The spinless Salpeter equation for a particle of mass 1 in a power-law potential

In the continuum in three dimensions (ħ = c = 1), H = √(p² + 1) + V(r), with V = r^(3/4). Bound the lowest level E for ℓ = 0, 1 and 2. Gaps are relative to the kinetic energy, without the rest mass.

Bounds are rounded outwards (lower ones down, upper ones up). Gaps and other percentages come from the printed numbers.

Two local substitutes for the root give lower bounds. One is Herbst's inequality, which in the sector ℓ is |p| ≥ C/r with C = 2Γ(ℓ/2 + 1)²/Γ(ℓ/2 + ½)². It's applied after √(p² + 1) ≥ s|p| + √(1 − s²) for any s in [0, 1]. The other uses that the square root is operator monotone: for any φ(r), 1 + p² ≥ M = 1 + φ′ + (2ℓ + 2)φ/r − φ², so H ≥ V + √M if M ≥ 0. From above, the root lies below each tangent (1 + p² + μ²)/(2μ), which gives a Schrödinger operator, and Ritz's method can take it exactly in momentum space. All bounds are proved in interval arithmetic. Brackets show the gap to the best bound on the other side.

For ℓ = 0, where the kinetic energy is about 0.514 (uncertified):
- With C = 2/π and s = 0.67, V + 0.67C/r ≥ 1.374, with its minimum at r ≈ 0.72, and the mass adds about 0.7424, so E ≥ 2.116 (94%).
- φ = 1.73r e^(−0.5r) gives M = 1 + 5.19e^(−0.5r) − 0.865r e^(−0.5r) − 2.9929r²e^(−r) and E ≥ 2.487 (22%), tightest at r ≈ 0 and 1.9.
- φ = 1.5r e^(−0.5r) + 0.05e^(−2r) gives M = 1 + 4.5e^(−0.5r) − 0.75r e^(−0.5r) − 2.25r²e^(−r) + 0.1e^(−2r)/r − 0.1e^(−2r) − 0.15r e^(−2.5r) − 0.0025e^(−4r) and E ≥ 2.556 (8.7%), tightest at r ≈ 0.25 and 1.2.
- The best φ solves a Klein–Gordon problem: a validated node count shows 1 + p² ≥ max(2.584 − V, 0)², so E ≥ 2.584 (3.2%).
- The nonrelativistic tangent μ = 1 adds 1 to the level of p²/2 + V, at most 1.7451, so E ≤ 2.746 (32%).
- The tangent μ = 1.51 adds about 1.0861 to the level of p²/3.02 + V, at most 1.5596, so E ≤ 2.646 (12%).
- The radial function e^(−1.3r) has ⟨V⟩ ≈ 1.0801 and ⟨p²⟩ = 1.69, so Jensen's inequality would put its kinetic term below 1.6402. Its momentum density, ∝ p²/(p² + 1.69)⁴, gives about 1.5430, so E ≤ 2.624 (7.8%).
- Polynomials of 4, 6 and 8 terms times e^(−2.5r) give E ≤ 2.60071, 2.60068 and 2.60068 (0.8 s).
So 2.584 ≤ E ≤ 2.60068, a gap of 3.2%. The last Ritz step gained under 0.1% of that.

For ℓ = 1, where the kinetic energy is about 0.701 (uncertified):
- With C = π/2 and s = 0.77, V + 0.77C/r ≥ 2.1477, with its minimum at r ≈ 1.3, and the mass adds about 0.6380, so E ≥ 2.785 (51%).
- φ = 1.7r e^(−0.5r) gives M = 1 + 8.5e^(−0.5r) − 0.85r e^(−0.5r) − 2.89r²e^(−r) and E ≥ 3.065 (11%), tightest at r ≈ 1.8.
- φ = 0.9r e^(−0.5r) + r/(1 + r) gives M = 1 + 5/(1 + r) + 4.5e^(−0.5r) − 0.45r e^(−0.5r) − r/(1 + r)² − r²/(1 + r)² − 1.8r²e^(−0.5r)/(1 + r) − 0.81r²e^(−r) and E ≥ 3.090 (7.8%), tightest at r ≈ 1.8.
- The best φ gives E ≥ 3.134 (1.6%).
- The nonrelativistic tangent μ = 1 adds 1 to the level of p²/2 + V, at most 2.3623, so E ≤ 3.363 (33%).
- The tangent μ = 1.7 adds about 1.1441 to the level of p²/3.4 + V, at most 2.0441, so E ≤ 3.189 (7.8%).
- The radial function r e^(−1.5r) has ⟨V⟩ ≈ 1.4401 and ⟨p²⟩ = 2.25, so Jensen's inequality would put its kinetic term below 1.8028. Its momentum density, ∝ p⁴/(p² + 2.25)⁶, gives about 1.7225, so E ≤ 3.163 (4.1%).
- Polynomials of 4, 6 and 8 terms times r e^(−2.5r) give E ≤ 3.14488, 3.14487 and 3.14487 (0.9 s).
So 3.134 ≤ E ≤ 3.14487, a gap of 1.6%. The last Ritz step gained under 0.1% of that.

For ℓ = 2, where the kinetic energy is about 0.856 (uncertified):
- With C = 8/π and s = 0.82, V + 0.82C/r ≥ 2.714, with its minimum at r ≈ 1.8, and the mass adds about 0.5724, so E ≥ 3.286 (34%).
- φ = 2r e^(−0.5r) gives M = 1 + 14e^(−0.5r) − r e^(−0.5r) − 4r²e^(−r) and E ≥ 3.474 (12%), tightest at r ≈ 2.2.
- φ = 1.4r e^(−0.5r) + 24.3r/(100 + r²) gives M = 1 + 9.8e^(−0.5r) − 0.7r e^(−0.5r) + 170.1/(100 + r²) − 1.96r²e^(−r) − 68.04r²e^(−0.5r)/(100 + r²) − 639.09r²/(100 + r²)² and E ≥ 3.535 (5.2%), tightest at r ≈ 0 and 2.3.
- The best φ gives E ≥ 3.5721 (0.87%).
- The nonrelativistic tangent μ = 1 adds 1 to the level of p²/2 + V, at most 2.86823, so E ≤ 3.8683 (35%).
- The tangent μ = 1.86 adds about 1.19882 to the level of p²/3.72 + V, at most 2.42165, so E ≤ 3.6205 (5.7%).
- The radial function r² e^(−1.7r) has ⟨V⟩ ≈ 1.69617 and ⟨p²⟩ = 2.89, so Jensen's inequality would put its kinetic term below 1.97231. Its momentum density, ∝ p⁶/(p² + 2.89)⁸, gives about 1.89881, so E ≤ 3.5950 (2.7%).
- Polynomials of 4, 6 and 8 terms times r² e^(−2.5r) give E ≤ 3.579597, 3.579587 and 3.579587 (1 s).
So 3.5721 ≤ E ≤ 3.579587, a gap of 0.87%. The last Ritz step gained under 0.1% of that.

The step from ℓ = 0 to ℓ = 1 is therefore between 0.533 and 0.561.